Choosing moments to bound the energy of cyclooctatetraene in the Hubbard model

The molecule is C₈H₈, with the SMILES C1=CC=CC=CC=C1. Its eight carbons, numbered in that order, have one π orbital each, and the eight bonds are 1–2–…–8 and 1–8. The Hamiltonian is H = −t Σ hᵢⱼ + U Σ nᵢ↑nᵢ↓, where hᵢⱼ = Σσ (c†ᵢσ cⱼσ + h.c.) hops along a bond. Here t = 1 and U = 2, so energies are in units of t.

E₀ is the lowest energy of this finite lattice model with eight π electrons. Which of 10 families of constraints raise a lower bound on it most cheaply?

Bounds are rounded outwards (lower ones down, upper ones up), and in the table of candidates, shares between 1.5% and 2% are rounded down. Unless stated otherwise, gaps and percentages come from the printed numbers.

The Hückel levels are ±2, ±1.414 (twice) and 0 (twice), so eight free electrons leave an open shell, with two in the two orbitals at 0, at a total of −9.66. With the interaction, the best determinant found, which breaks spin symmetry with |n↑ − n↓| up to 0.46, gives E₀ ≤ −6.126, and a Lanczos vector of spin 0 over 4900 determinants gives E₀ ≤ −6.568. Their difference, 0.442, serves as the correlation energy.

A ground state makes the matrix ⟨A†B⟩ positive semidefinite for A, B in any list of operators, and has ⟨A†(Σnᵢ − 8)⟩ = 0, so the least ⟨H⟩ under these conditions is a lower bound. The first list has 1, cᵢσ, nᵢ, nᵢ↑nᵢ↓, cᵢ↑cᵢ↓, the spins Sᵢ and their adjoints. Averaging over spin rotations, particle–hole conjugation and the 16 permutations of the atoms that preserve H leaves 19 unknown moments, and the bound is −9.657, which up to rounding is no better than dropping the interaction. No state has the optimal moments found. They make atom 1 empty, single and double with probabilities p₀ = 0.000, p₁ = 1.000 and p₂ = 0.000, for which Cauchy–Schwarz limits √(⟨h₁₂⟩² + ⟨h₁₈⟩²) to √(8p₁)(√p₀ + √p₂) = 0.00, yet they have √(1.207² + 1.207²) = 1.71.

At atom 1 the equations of motion are
  [c₁↑, H] = −c₂↑ − c₈↑ + 2n₁↓c₁↑,
  [n₁↓c₁↑, H] = 2n₁↓c₁↑ − (n₁↓c₂↑ − S⁻₁c₂↓ + c†₂↓c₁↑c₁↓) − (n₁↓c₈↑ − S⁻₁c₈↓ + c†₈↓c₁↑c₁↓).
They suggest some of these 10 candidates, each taken together with adjoints, spin-rotated images and i ↔ j:
- Hubbard operators: nᵢ↓cᵢ↑ on the 8 atoms
- hops: Σσ c†ᵢσ cⱼσ on the 8 bonds
- singlet pairs: cᵢ↑cⱼ↓ − cᵢ↓cⱼ↑ on the 8 bonds
- spin-dressed electrons: Sᶻᵢcⱼ↑ + S⁻ᵢcⱼ↓ on the 8 bonds
- pair-dressed holes: c†ⱼ↓cᵢ↑cᵢ↓ on the 8 bonds
- spin twists: Sᵢ×Sⱼ on the 8 bonds
- assisted hops: Σσ (nᵢ,−σ − ½)c†ᵢσ cⱼσ on the 8 bonds
- distant spin dressings: Sᶻᵢcₖ↑ + S⁻ᵢcₖ↓ on the 8 pairs i, k two bonds apart
- distant pair dressings: c†ₖ↓cᵢ↑cᵢ↓ on the 8 pairs i, k two bonds apart
- three-site density matrices: ρ ⪰ 0 on the 8 connected triples

Each round tries every candidate left. The table gives the share of the remaining gap that it closes, and in brackets the moments that it adds. Of those that close at least 2% and a third of the round's largest share, the best per added moment is kept. A row ends when its family is kept. We stop after six rounds. Figures for sets whose bounds aren't printed use unrounded values.

candidate | round 1 | round 2 | round 3 | round 4 | round 5 | round 6
Hubbard operators | 82% (4)
hops | 38% (11) | 0% (11) | 0% (11) | 0% (11) | 0% (8) | 0.1% (8)
singlet pairs | 41% (4) | 0% (4) | 0% (4) | 0% (4) | 0% (3) | 0% (3)
spin-dressed electrons | 0% (9) | 63% (11)
pair-dressed holes | 44% (8) | 5% (11) | 2% (17) | 1% (17) | 12% (13)
spin twists | 0% (4) | 0% (4) | 10% (4)
assisted hops | 36% (28) | 0% (27) | 0% (27) | 1.7% (27) | 0% (20) | 0% (20)
distant spin dressings | 0% (9) | 47% (12) | 22% (18) | 13% (18) | 3% (17) | 3% (21)
distant pair dressings | 0% (10) | 8% (13) | 1% (19) | 1% (19) | 3% (17) | 11% (22)
three-site density matrices | 65% (24) | 11% (22) | 22% (19) | 13% (18)

round | added | moments | largest block | seconds for the kept set | E₀ ≥ | gap/correlation energy
1 | Hubbard operators | 23 | 4 | 0.04 | −7.124 | 126%
2 | spin-dressed electrons | 34 | 8 | 0.06 | −6.772 | 46%
3 | spin twists | 38 | 8 | 0.07 | −6.751 | 41%
4 | three-site density matrices | 56 | 8 | 0.1 | −6.727 | 36%
5 | pair-dressed holes | 69 | 12 | 0.1 | −6.708 | 32%
6 | distant pair dressings | 91 | 16 | 0.1 | −6.693 | 28%

The spin-dressed electrons work together with the Hubbard operators: they raise the bound by under 0.001 in round 1, but by 0.352 in round 2. Once the Hubbard operators are in, the gain from three-site density matrices falls from 1.993 to 0.064. Leaving one family out of the final set multiplies its gap by 1.51 (Hubbard operators), 2.4 (spin-dressed electrons), 1.00 (spin twists), 1.34 (three-site density matrices), 1.23 (pair-dressed holes) and 1.12 (distant pair dressings).

Here are some uncertified moments of the optima found, beside the symmetry-averaged trial state's. Spin correlations are left out where the energy needn't fix them yet.

moment | round 1 | round 2 | round 6 | trial state
⟨n₁↑n₁↓⟩ | 0.131 | 0.142 | 0.148 | 0.154
⟨h₁₂⟩ | 1.152 | 1.131 | 1.133 | 1.130
⟨S₁·S₂⟩ | – | −0.337 | −0.286 | −0.269

The mean occupations per one-electron orbital, each rounded on its own, are:

level | round 1 | round 2 | round 6 | trial state
−2.000 | 1.970 | 1.940 | 1.938 | 1.948
−1.414 | 1.943 | 1.935 | 1.938 | 1.927
0.000 | 1.000 | 1.000 | 1.000 | 1.000
1.414 | 0.057 | 0.065 | 0.062 | 0.072
2.000 | 0.030 | 0.060 | 0.062 | 0.052

With the multipliers checked in interval arithmetic, the families kept give −6.693 ≤ E₀ ≤ −6.568. For other values of U, here is the bracket with the first list and Hubbard operators, and the share of it that one more family closes.

U | 1 | 4 | 8 | 16
E₀ ≤ | −7.952 | −4.603 | −2.666 | −1.391
E₀ ≥ | −8.276 | −5.401 | −3.455 | −1.915
hops | 0% | 0% | 0% | 0%
singlet pairs | 0% | 0% | 0% | 0%
spin-dressed electrons | 66% | 57% | 55% | 56%
pair-dressed holes | 3% | 6% | 5% | 2%
spin twists | 0% | 0% | 0% | 0%
assisted hops | 0% | 0% | 0% | 0%
distant spin dressings | 53% | 36% | 22% | 10%
distant pair dressings | 15% | 3% | 1% | 0.1%
three-site density matrices | 4% | 25% | 45% | 62%